Casimir bounds for Cu₁₂ as a 12-site fragment of the face-centred cubic lattice

All 12 sites are Cu²⁺ (s = 1/2). H = Σ J Sᵢ·Sⱼ over 15 bonds (model values, cm⁻¹):
J = 100 on 1–2, 2–7, 3–8, 4–9, 5–7, 5–10, 6–8, 6–11, 11–12
J = 60 on 3–6, 4–8, 5–9, 7–10
J = 20 on 4–6, 7–9
Bound E₀, the lowest of its 4096 energies, by splitting H into solvable pieces.

Bounds are rounded outwards (lower ones down, upper ones up). Gaps, the slack and its shares come from the printed numbers.

If H is a sum of pieces, E₀ is at least the sum of their lowest eigenvalues. S(A) sums the spins on the sites A, so S(A)² = Σ s(s+1) + 2Σ Sᵢ·Sⱼ. Two such spins of sizes a and b, coupled to c (written a ⊗ b → c), have S(A)·S(B) = [c(c+1) − a(a+1) − b(b+1)]/2. Images are under (1 12)(2 11)(3 10)(4 9)(5 8)(6 7).

Minimizing each bond, E₀ ≥ −9×100×(1/2)×(1/2 + 1) − 4×60×(1/2)×(1/2 + 1) − 2×20×(1/2)×(1/2 + 1) = −885. That would need S₆·S(3,4,8,11) = −4×0.75 = −3, below its minimum −1.5.

A star is a site with some of its neighbours. A linear program shares the couplings among stars:
  20 S₄·S(6,8,9) ≥ −20×(1/2)×(3/2 + 1) = −25; likewise S₉·S(4,5,7)
  10 S₅·S(7,9,10) ≥ −10×(1/2)×(3/2 + 1) = −12.5; likewise S₈·S(3,4,6)
  100 S₂·S(1,7) ≥ −100×(1/2)×(1 + 1) = −100; likewise S₁₁·S(6,12)
  30 S₃·S(6,8) ≥ −30×(1/2)×(1 + 1) = −30; likewise S₁₀·S(5,7)
  30 S₄·S(8,9) ≥ −30×(1/2)×(1 + 1) = −30; likewise S₉·S(4,5)
  60 S₅·S(7,10) ≥ −60×(1/2)×(1 + 1) = −60; likewise S₈·S(3,6)
  30 S₆·S(3,8) ≥ −30×(1/2)×(1 + 1) = −30; likewise S₇·S(5,10)
Pairs in several pieces get their full J: 2×30 = 60 on 3–6; 60 + 30 + 10 = 100 on 3–8, 5–7; 30 + 20 + 10 = 60 on 4–8; 2×30 + 2×20 = 100 on 4–9 (and pairs equivalent by symmetry). So E₀ ≥ −2×25 − 2×12.5 − 2×100 − 2×30 − 2×30 − 2×60 − 2×30 = −575. No weights do better: ⟨Sᵢ·Sⱼ⟩ = −0.75 on 1–2, 4–9, 11–12; −0.25 on 2–7, 4–6, 4–8, 5–9, 6–11, 7–9; −0.5 on 3–6, 3–8, 5–7, 5–10, 6–8, 7–10 obeys all such inequalities at this energy. But it makes S(3,6,8)² = 2.25 + 2×(−3×0.5) = −0.75, below its minimum 0.75.

Adding triangles:
  20 S₄·S(6,8,9) ≥ −20×(1/2)×(3/2 + 1) = −25; likewise S₉·S(4,5,7)
  40 S₅·S(7,9,10) ≥ −40×(1/2)×(3/2 + 1) = −50; likewise S₈·S(3,4,6)
  100 S₂·S(1,7) ≥ −100×(1/2)×(1 + 1) = −100; likewise S₁₁·S(6,12)
  30 S(3,6,8)² ≥ 30×(1/2)×(3/2) = 22.5; likewise S(5,7,10)²
  60 S₄·S₉ ≥ −60×(1/2)×(1/2 + 1) = −45
Pairs in several pieces get their full J: 60 + 40 = 100 on 3–8, 5–7; 40 + 20 = 60 on 4–8; 60 + 2×20 = 100 on 4–9 (and pairs equivalent by symmetry). Subtract the squares' s(s+1) terms, 180×0.75 = 135. So E₀ ≥ −2×25 − 2×50 − 2×100 + 2×22.5 − 45 − 135 = −485. Bicliques such as S(3,4)·S(6,8) gain nothing.

S(A)², S(B)² and S(A)·S(B) commute, so mixed pieces are solvable too, bonded or not:
  60 S₅·S(7,9,10) + 10 S(7,9,10)² is least at 1/2 ⊗ 3/2 → 1: 60×(−1.25) + 10×3.75 = −37.5 [2 images]
  100 S₂·S(1,7) ≥ −100×(1/2)×(1 + 1) = −100; likewise S₁₁·S(6,12)
  20 S(3,6,8)² ≥ 20×(1/2)×(3/2) = 15; likewise S(5,7,10)²
  −20 S₃·S₄ ≥ −20×(1/2)×(1/2) = −5; likewise S₉·S₁₀
  100 S₄·S₉ ≥ −100×(1/2)×(1/2 + 1) = −75
Pairs in several pieces get their full J: 20 − 20 = 0 on 3–4; 40 + 20 = 60 on 3–6; 60 + 40 = 100 on 3–8, 5–7 (and pairs equivalent by symmetry). Subtract the squares' s(s+1) terms, 180×0.75 = 135. So E₀ ≥ −2×37.5 − 2×100 + 2×15 − 2×5 − 75 − 135 = −465.

Any state's mean energy bounds E₀ from above. A collinear state with 2…6, 12 down frustrates 3–6, 4–6, 7–9, 7–10 and gives −9×25 − 2×15 + 2×5 + 2×15 = −215. In a coupled state Sᵢ acts as gᵢS(A) (projection theorem), with g = 1 at first. Joining A to B adds the energy K times the product S(A)·S(B), where K = Σ J gᵢgⱼ over the bonds between them:
  Align S(1,7) to 1: g = 1/2.
  Align S(6,12) to 1: g = 1/2.
  S(1,7) with S₂, 1 ⊗ 1/2 → 1/2: product (0.75 − 2 − 0.75)/2 = −1, K = 2×100×(1/2) = 100, energy −100; g scales by (2 − 1)/0.75 = 4/3 and −1/3.
  S₃ with S₈, 1/2 ⊗ 1/2 → 0: product (0 − 0.75 − 0.75)/2 = −0.75, K = 100, energy −75.
  S₅ with S₁₀, 1/2 ⊗ 1/2 → 0: product (0 − 0.75 − 0.75)/2 = −0.75, K = 100, energy −75.
  S₄ with S₉, 1/2 ⊗ 1/2 → 0: product (0 − 0.75 − 0.75)/2 = −0.75, K = 100, energy −75.
  S(1,2,7) with S₁₁, 1/2 ⊗ 1/2 → 1: product (2 − 0.75 − 0.75)/2 = 0.25, K = 0, energy 0; g scales by 1/2 and 1/2.
  S(1,2,7,11) with S(6,12), 1 ⊗ 1 → 0: product (0 − 2 − 2)/2 = −2, K = 2×100×(1/2)×(1/2) = 50, energy −100.
So E₀ ≤ −2×100 − 3×75 = −425, with S = 0.

method | certified E₀ | relative gap to −442.093
15 bonds | ≥ −885.00 | 100%
+ 42 stars | ≥ −575.00 | 30%
+ 4 triangles | ≥ −485.00 | 9.7%
+ 2 bicliques | ≥ −485.00 | 9.7%
9 pieces as above | ≥ −465.00 | 5.2%
SDP, ⟨O†O⟩ ≥ 0 for O linear in the spins (36 moments, <0.1 s) | ≥ −660.91 | 49%
SDP, O quadratic (801 moments, 0.5 s) | ≥ −443.03 | 0.21%
collinear | ≤ −215.00 | 51%
coupled | ≤ −425.00 | 3.9%
diagonalization (blocks ≤ 297, <0.1 s) | −442.094 to −442.093 | 0

Uncertified ⟨Sᵢ·Sⱼ⟩, averaged over images, in the ground state (coupled state in brackets): −0.536 (−0.500) on 1–2, −0.451 (−0.500) on 2–7, 0.169 (0.000) on 3–6, −0.641 (−0.750) on 3–8, 0.012 (0.000) on 4–6, −0.122 (0.000) on 4–8, −0.712 (−0.750) on 4–9, −0.257 (0.000) on 5–7. The last split's slack, −442.093 + 465 = 22.907, divides among its pieces by how far their means in that state (from unrounded correlations) exceed their minima:
piece | mean | minimum | share with images
60 S₅·S(7,9,10) + 10 S(7,9,10)² | −32.97 | −37.5 | 40%
−20 S₃·S₄ | −2.13 | −5 | 25%
100 S₄·S₉ | −71.2 | −75 | 17%
100 S₂·S(1,7) | −98.65 | −100 | 12%
20 S(3,6,8)² | 15.83 | 15 | 7%
Rounding makes the shares total 101%.

Diagonalization finds S = 0 for the ground state. It puts other total spins, led by 1, above −442.020, so at least 0.073 cm⁻¹ higher.